The three lowest ³P° levels of He, with the repulsion screened at κ = 0.15

Two electrons move in continuous space around a fixed nucleus of charge 2. In atomic units,
H = p₁²/2 + p₂²/2 − 2/r₁ − 2/r₂ + exp(−0.15r₁₂)/r₁₂.
The ³P° sector has L = 1, odd parity and antisymmetry in the positions of 1 and 2. Its continuum starts at E∞ = −2, the 1s energy of He⁺. Enclose its lowest levels E₁ ≤ E₂ ≤ E₃, relative to the binding energies Bₖ = E∞ − Eₖ, taking the bound on E₄ from a homotopy.

Bounds and the final ranges are rounded outwards (lower ends down, upper ends up), but Ritz values along the path to the nearest. Gaps, shortfalls and margins come from the printed numbers, unless stated otherwise.

The start. Dropping exp(−0.15r₁₂)/r₁₂ leaves the hydrogenic H(0), whose lowest ³P° levels are at least −2.50000 (1s2p), −2.22223 (1s3p), −2.12500 (1s4p), −2.08000 (1s5p), −2.05556 (1s6p), −2.04082 (1s7p), −2.03125 (1s8p), −2.02470 (1s9p), −2.02000 (1s10p) and −2.01653 (1s11p).

The homotopy. H(t) = H(0) + t × exp(−0.15r₁₂)/r₁₂ increases with t, so a lower bound on a level holds for all later t. Each step picks a t at which level j is still under the known bound ρ on level j + 1, and bounds level j by Temple's inequality, Eⱼ ≥ ⟨H⟩ − σ²/(ρ − ⟨H⟩), for a function of 170 terms with variance σ². It starts from H(0)'s level 7 less a small allowance, and rounds each bound down:
t | known | ⟨H(t)⟩ | σ² | new
1 | E₇ ≥ −2.03126 | −2.033994 | 2.40e-7 | E₆ ≥ −2.03409
1 | E₆ ≥ −2.03409 | −2.044216 | 5.76e-6 | E₅ ≥ −2.04479
1 | E₅ ≥ −2.04479 | −2.058060 | 4.37e-5 | E₄ ≥ −2.06136
So the index falls from 7 to 4, and that level's Ritz value at t = 1 is −2.06133.

The lowest Ritz values along the path, in the homotopy's space of 170 terms:
t | E₁ | E₂ | E₃ | E₄ | E₅
0 | −2.50000 | −2.22222 | −2.12500 | −2.08000 | −2.05556
0.25 | −2.42231 | −2.19641 | −2.11440 | −2.07484 | −2.05268
0.5 | −2.35336 | −2.17381 | −2.10488 | −2.07005 | −2.04993
0.75 | −2.29372 | −2.15413 | −2.09627 | −2.06556 | −2.04730
1 | −2.24391 | −2.13708 | −2.08845 | −2.06133 | −2.04476

Temple and Lehmann. Take the bound on E₄ as ρ = −2.06136. No level lies between E₃ and ρ, so (H − E₃)(H + 2.06136) ≥ 0. Any ψ with ⟨H⟩ < −2.06136 and variance σ² then gives E₃ ≥ ⟨H⟩ − σ²/(−2.06136 − ⟨H⟩). Temple's bound uses the third Rayleigh–Ritz function, and Lehmann's the function that maximizes the right-hand side, among
ψ = [w₂P(Ω) + w₁P(Ω − 2)] exp(−2r₁ − 0.33r₂) + w₂P(Ω − 2) exp(−3r₁ − 3r₂) − (1 ↔ 2),
where wⱼ = xⱼ + iyⱼ, and each P(n) is any polynomial of degree n in r₁, r₂, r₁₂ (absent for n < 0). The table gives the Ritz upper bound, that function's variance, the two lower bounds, and the gap from Lehmann to Ritz.
Ω | terms | Ritz | σ² | Temple | Lehmann | gap/B₃ | seconds
1 | 4 | −0.165 | 1.46 | – | – | – | 0.02
2 | 12 | −2.0873 | 0.00121 | −2.134 | −2.111 | 0.27 | 0.07
3 | 28 | −2.0878 | 0.00161 | −2.149 | −2.0937 | 0.067 | 0.1
4 | 55 | −2.08830 | 5.61e-4 | −2.110 | −2.08866 | 0.0041 | 0.3
5 | 96 | −2.08843 | 1.24e-4 | −2.0931 | −2.08857 | 0.0016 | 0.8
6 | 154 | −2.088448 | 2.57e-5 | −2.08940 | −2.088497 | 5.5e-4 | 2
Up to Ω = 1 the Ritz value exceeds −2.06136, so no lower bound is given. Interval arithmetic certifies −2.088497 ≤ E₃ ≤ −2.088448, and the upper bound gives the scale B₃ ≈ 0.08845.

A certificate of 10 terms:
ψ = (1 + 0.037r₁₂ − 0.081r₂² − 0.0042r₁₂² + 0.0064r₂³ + 0.00014r₁₂³) w₂ exp(−2r₁ − 0.33r₂) + (−0.057 + 0.0086r₂) w₁ exp(−2r₁ − 0.33r₂) + (0.72r₁ + 1.1r₁₂) w₂ exp(−3r₁ − 3r₂) − (1 ↔ 2)
has ⟨H⟩ ≈ −2.08310 and σ² ≈ 2.36e-4. Subtracting 2.36e-4/0.02174 gives E₃ ≥ −2.0940, which is 0.063 B₃ short of the upper bound. Refitting without each term in turn, with unrounded coefficients, multiplies the shortfall by 3.2, 1.1, 5.5, 1.1, 7.4, 1.1, 1.1, 1.1, 1.0, 1.1.

Uncertified moments of three trial functions for E₃, where a cusp is the mean logarithmic slope of ψ at contact:
function | Ritz, Ω = 2 | Lehmann, Ω = 2 | Ritz, Ω = 6
⟨r₁⟩ = ⟨r₂⟩ | 9.069 | 9.320 | 8.258
⟨r₁₂⟩ | 17.41 | 17.91 | 15.80
⟨1/r₁₂⟩ | 0.08395 | 0.06426 | 0.09190
cusp in r₁ (Kato's value: −2) | −2.001 | −2.000 | −2.000

Level 2. The lower bound on E₃, rounded down, now serves as ρ = −2.0885, with
ψ = [w₂P(Ω) + w₁P(Ω − 2)] exp(−2r₁ − 0.73r₂) + w₂P(Ω − 2) exp(−3r₁ − 3r₂) − (1 ↔ 2).
Ω | terms | Ritz | σ² | Temple | Lehmann | gap/B₂ | seconds
1 | 4 | −2.02 | 0.0546 | – | – | – | 0.02
2 | 12 | −2.1196 | 0.0201 | −2.77 | −2.25 | 0.95 | 0.08
3 | 28 | −2.1348 | 0.00424 | −2.227 | −2.1414 | 0.048 | 0.2
4 | 55 | −2.13685 | 6.97e-4 | −2.152 | −2.13752 | 0.0049 | 0.4
5 | 96 | −2.137068 | 6.89e-5 | −2.1385 | −2.137116 | 3.5e-4 | 0.7
6 | 154 | −2.1370833 | 4.67e-6 | −2.137180 | −2.1370872 | 2.8e-5 | 2
Up to Ω = 1 the Ritz value exceeds −2.0885, so no lower bound is given. So −2.1370872 ≤ E₂ ≤ −2.1370833, and the upper bound gives the scale B₂ ≈ 0.1371.

A certificate of 9 terms:
ψ = (1 − 0.29r₂ + 0.11r₁₂ + 0.13r₂² − 0.022r₁r₂ + 0.023r₁r₁₂ − 0.012r₁₂² − 0.028r₂³ − 0.00019r₁r₂r₁₂) w₂ exp(−2r₁ − 0.73r₂) − (1 ↔ 2)
has ⟨H⟩ ≈ −2.1334 and σ² ≈ 9.06e-4. Subtracting 9.06e-4/0.0449 gives E₂ ≥ −2.154, which is 0.12 B₂ short of the upper bound. Refitted without each term in turn, the shortfall grows by factors of 4.6, 2.3, 2.6, 2.9, 1.3, 1.3, 2.2, 6.9, 1.0.

What mattered for E₂. With the space at Ω = 5 restricted in one way at a time, the unrounded bounds lie this far from the unrounded Ritz value at Ω = 6, in units of B₂:
restriction | terms | Ritz above | Lehmann below
full space | 96 | 1.1e-4 | 2.4e-4
without exp(−3r₁ − 3r₂) | 76 | 2.6e-4 | 0.0013
no r₁₂ in P | 41 | 0.0023 | 0.079
even powers of r₁₂ in P | 60 | 3.7e-4 | 0.043
P linear in r₁₂ | 68 | 1.3e-4 | 0.0044
P quadratic in r₁₂ | 84 | 1.1e-4 | 3.9e-4
only the factor w₂ | 76 | 1.2e-4 | 3.5e-4

Level 1. The lower bound on E₂, rounded down, now serves as ρ = −2.138, with
ψ = [w₂P(Ω) + w₁P(Ω − 2)] exp(−2r₁ − 1.1r₂) + w₂P(Ω − 2) exp(−3r₁ − 3r₂) − (1 ↔ 2).
Ω | terms | Ritz | σ² | Temple | Lehmann | gap/B₁ | seconds
0 | 1 | −2.13 | 0.0841 | – | – | – | 0.02
1 | 4 | −2.221 | 0.0214 | −2.48 | −2.36 | 0.57 | 0.03
2 | 12 | −2.2406 | 0.00793 | −2.318 | −2.2490 | 0.034 | 0.07
3 | 28 | −2.24353 | 0.00152 | −2.258 | −2.24444 | 0.0037 | 0.2
4 | 55 | −2.243879 | 1.77e-4 | −2.2456 | −2.243960 | 3.3e-4 | 0.3
5 | 96 | −2.2439078 | 1.64e-5 | −2.24407 | −2.2439165 | 3.6e-5 | 0.8
6 | 154 | −2.24390972 | 1.11e-6 | −2.243921 | −2.24391054 | 3.4e-6 | 2
Up to Ω = 0 the Ritz value exceeds −2.138, so no lower bound is given. At Ω = 2, by the unrounded values, Lehmann gives up about 0.0032 in ⟨H⟩ to cut σ² from 0.00793 to 0.00113. So −2.24391054 ≤ E₁ ≤ −2.24390972, and the upper bound gives the scale B₁ ≈ 0.2439.

A certificate of 8 terms:
ψ = (1 + 0.32r₂ + 0.21r₁₂ − 0.094r₁r₂ + 0.094r₁r₁₂ − 0.018r₁₂² + 0.057r₂³) w₂ exp(−2r₁ − 1.1r₂) + (0.012r₁₂) w₁ exp(−2r₁ − 1.1r₂) − (1 ↔ 2)
has ⟨H⟩ ≈ −2.24263 and σ² ≈ 4.45e-4. Subtracting 4.45e-4/0.10463 gives E₁ ≥ −2.2469, which is 0.012 B₁ short of the upper bound. Refitted without each term in turn, the shortfall grows by factors of 26, 6.7, 5.6, 3.0, 3.0, 1.8, 34, 1.1.

Where the slack in E₁ is. By quadrature, each range of the larger distance holds these shares of the Ritz function's probability and variance:
max(r₁, r₂) | probability at Ω = 5 | σ² at Ω = 2 | σ² at Ω = 5
below 0.2 | < 0.1% | 3.5% | 23.9%
0.2 to 1 | 0.7% | 63.6% | 39.9%
1 to 4 | 52.4% | 24.8% | 15.4%
4 to 10 | 46.2% | 7.9% | 17.0%
above 10 | 0.7% | 0.2% | 3.8%

What the starting level buys:
start at t = 0 | steps in t | E₄ ≥ | margin over E₃'s upper bound, in B₃
E₄ ≥ −2.08 | none | −2.08 | 0.096
E₅ ≥ −2.05556 | 1 | −2.06143 | 0.31
E₆ ≥ −2.04082 | 1, 1 | −2.06137 | 0.31
E₇ ≥ −2.03126 | 1, 1, 1 | −2.06136 | 0.31
E₈ ≥ −2.0247 | 1, 1, 1, 1 | −2.06136 | 0.31
E₉ ≥ −2.02 | 1, 1, 1, 1, 1 | −2.06136 | 0.31
E₁₀ ≥ −2.01653 | 1, 1, 1, 1, 1, 1 | −2.06136 | 0.31

What follows. One unit of energy is about 27.211 eV, and the approximate values come from the lower ends. The last 2 columns show how far each lower bound falls short of the best upper one, divided by that level's scale.
k | Bₖ | ≈ Bₖ in eV | H(0) | Lehmann
1 | 0.24390972 to 0.24391054 | 6.64 | 1.0 | 3.4e-6
2 | 0.1370833 to 0.1370872 | 3.73 | 0.62 | 2.8e-5
3 | 0.088448 to 0.088497 | 2.41 | 0.41 | 5.5e-4
The fourth ³P° level is bound by at most 0.062.